Quenched free energy of a disordered Widom–Rowlinson chain

Two species share an infinite chain, one particle to a site, and unlike ones may not be neighbours. A step adds a site, with weight u or v for a particle of the first or second species, or w if it is empty. Steps are independently of type A with w = 2, B with w = 4 or C with w = 6, with probabilities 1/2, 1/4 and 1/4, and u = 1 and v = 1 throughout. Bound γ = lim ⟨ln Z⟩/N = −βf per step.

Bounds are rounded outwards (lower ones down, upper ones up), as are the least and greatest ratios below. Gaps come from the printed numbers.

The state is the last site: empty, first or second species. From the old state (row) to the new (column), the transfer matrices are A = [2 1 1; 2 1 0; 2 0 1], B = [4 1 1; 4 1 0; 4 0 1] and C = [6 1 1; 6 1 0; 6 0 1].

By Jensen, averaging Z itself bounds γ from above: (1/2)A + (1/4)B + (1/4)C = [7 2 2; 7 2 0; 7 0 2]/2 has the characteristic polynomial 2λ³ − 11λ² + 2λ + 7 and top eigenvalue (9 + √137)/4 ≈ 5.1762, so γ ≤ 1.6441. Multiplying each type's matrix by some c > 0 only adds ⟨ln c⟩ to γ, but can improve this annealed bound (Morita). Annealing shifts the types' frequencies to 0.3471, 0.2755 and 0.3774, and c = (9, 6, 4) counters that. It gives [21 7 7; 21 7 0; 21 0 7], with eigenvalue 14 + 7√7 ≈ 32.5203, and subtracting (1/2) ln 9 + (1/4) ln 6 + (1/4) ln 4 leaves γ ≤ 1.5888. Such weights on runs of 2 and 3 steps give 1.5881895 and 1.5881891. From below, ln Z is convex in the entries' logarithms, so each entry may be replaced by its geometric mean: [3.1302 1 1; 3.1302 1 0; 3.1302 0 1] has eigenvalue 4.7844, and γ ≥ 1.5653.

End the product of matrices with the column e = (4, 3, 3), which doesn't change γ. A step M after the k steps W multiplies Z by a weighted mean of the ratios of WMe's components to We's, whatever came earlier. So the mean logarithms of the least and greatest ratio bound γ.
k = 0: Ae = (14, 11, 11): 7/2 to 11/3; Be = (22, 19, 19): 11/2 to 19/3; Ce = (30, 27, 27): 15/2 to 9. So (1/2) ln(7/2) + (1/4) ln(11/2) + (1/4) ln(15/2) ≤ γ ≤ (1/2) ln(11/3) + (1/4) ln(19/3) + (1/4) ln 9, or 1.556 ≤ γ ≤ 1.661.
k = 1: AAe = (50, 39, 39): 39/11 to 25/7; ABe = (82, 63, 63): 63/11 to 41/7; ACe = (114, 87, 87): 87/11 to 57/7; BAe = (78, 67, 67): 67/19 to 39/11; BBe = (126, 107, 107): 107/19 to 63/11; BCe = (174, 147, 147): 147/19 to 87/11; CAe = (106, 95, 95): 95/27 to 53/15; CBe = (170, 151, 151): 151/27 to 17/3; CCe = (234, 207, 207): 23/3 to 39/5. So 1.578 ≤ γ ≤ 1.593.
k = 2: AAAe = (178, 139, 139): 89/25 to 139/39; AABe = (290, 227, 227): 29/5 to 227/39; AACe = (402, 315, 315): 201/25 to 105/13; ABAe = (290, 223, 223): 145/41 to 223/63; ABBe = (466, 359, 359): 233/41 to 359/63; ABCe = (642, 495, 495): 321/41 to 55/7; ACAe = (402, 307, 307): 67/19 to 307/87; ACBe = (642, 491, 491): 107/19 to 491/87; ACCe = (882, 675, 675): 147/19 to 225/29; BAAe = (278, 239, 239): 139/39 to 239/67; BABe = (454, 391, 391): 227/39 to 391/67; BACe = (630, 543, 543): 105/13 to 543/67; BBAe = (446, 379, 379): 223/63 to 379/107; BBBe = (718, 611, 611): 359/63 to 611/107; BBCe = (990, 843, 843): 55/7 to 843/107; BCAe = (614, 519, 519): 307/87 to 173/49; BCBe = (982, 831, 831): 491/87 to 277/49; BCCe = (1350, 1143, 1143): 225/29 to 381/49; CAAe = (378, 339, 339): 189/53 to 339/95; CABe = (618, 555, 555): 309/53 to 111/19; CACe = (858, 771, 771): 429/53 to 771/95; CBAe = (602, 535, 535): 301/85 to 535/151; CBBe = (970, 863, 863): 97/17 to 863/151; CBCe = (1338, 1191, 1191): 669/85 to 7.888; CCAe = (826, 731, 731): 413/117 to 731/207; CCBe = (1322, 1171, 1171): 661/117 to 5.658; CCCe = (1818, 1611, 1611): 101/13 to 179/23. The unrounded ratios give 1.5876 ≤ γ ≤ 1.5895.

Gaps are relative to the plain annealed bound's excess over the last row's midpoint, 0.0559.
k | sequences | γ ≥ | γ ≤ | gap | time
2 | 27 | 1.5876 | 1.5895 | 3.4% | <0.01 s
3 | 81 | 1.58801 | 1.58827 | 0.47% | <0.01 s
4 | 243 | 1.588179 | 1.588212 | 0.059% | <0.01 s
5 | 729 | 1.5881860 | 1.5881905 | 0.0081% | <0.01 s
6 | 2,187 | 1.58818891 | 1.58818949 | 0.0010% | 0.02 s

The periodic chain ABCA = [340 151 151; 262 117 116; 262 116 117] grows at 1.5876 per step, below γ. Long pure stretches, with eigenvalues (3 + √17)/2, (5 + √41)/2 and (7 + √73)/2, give 1.5829, below γ.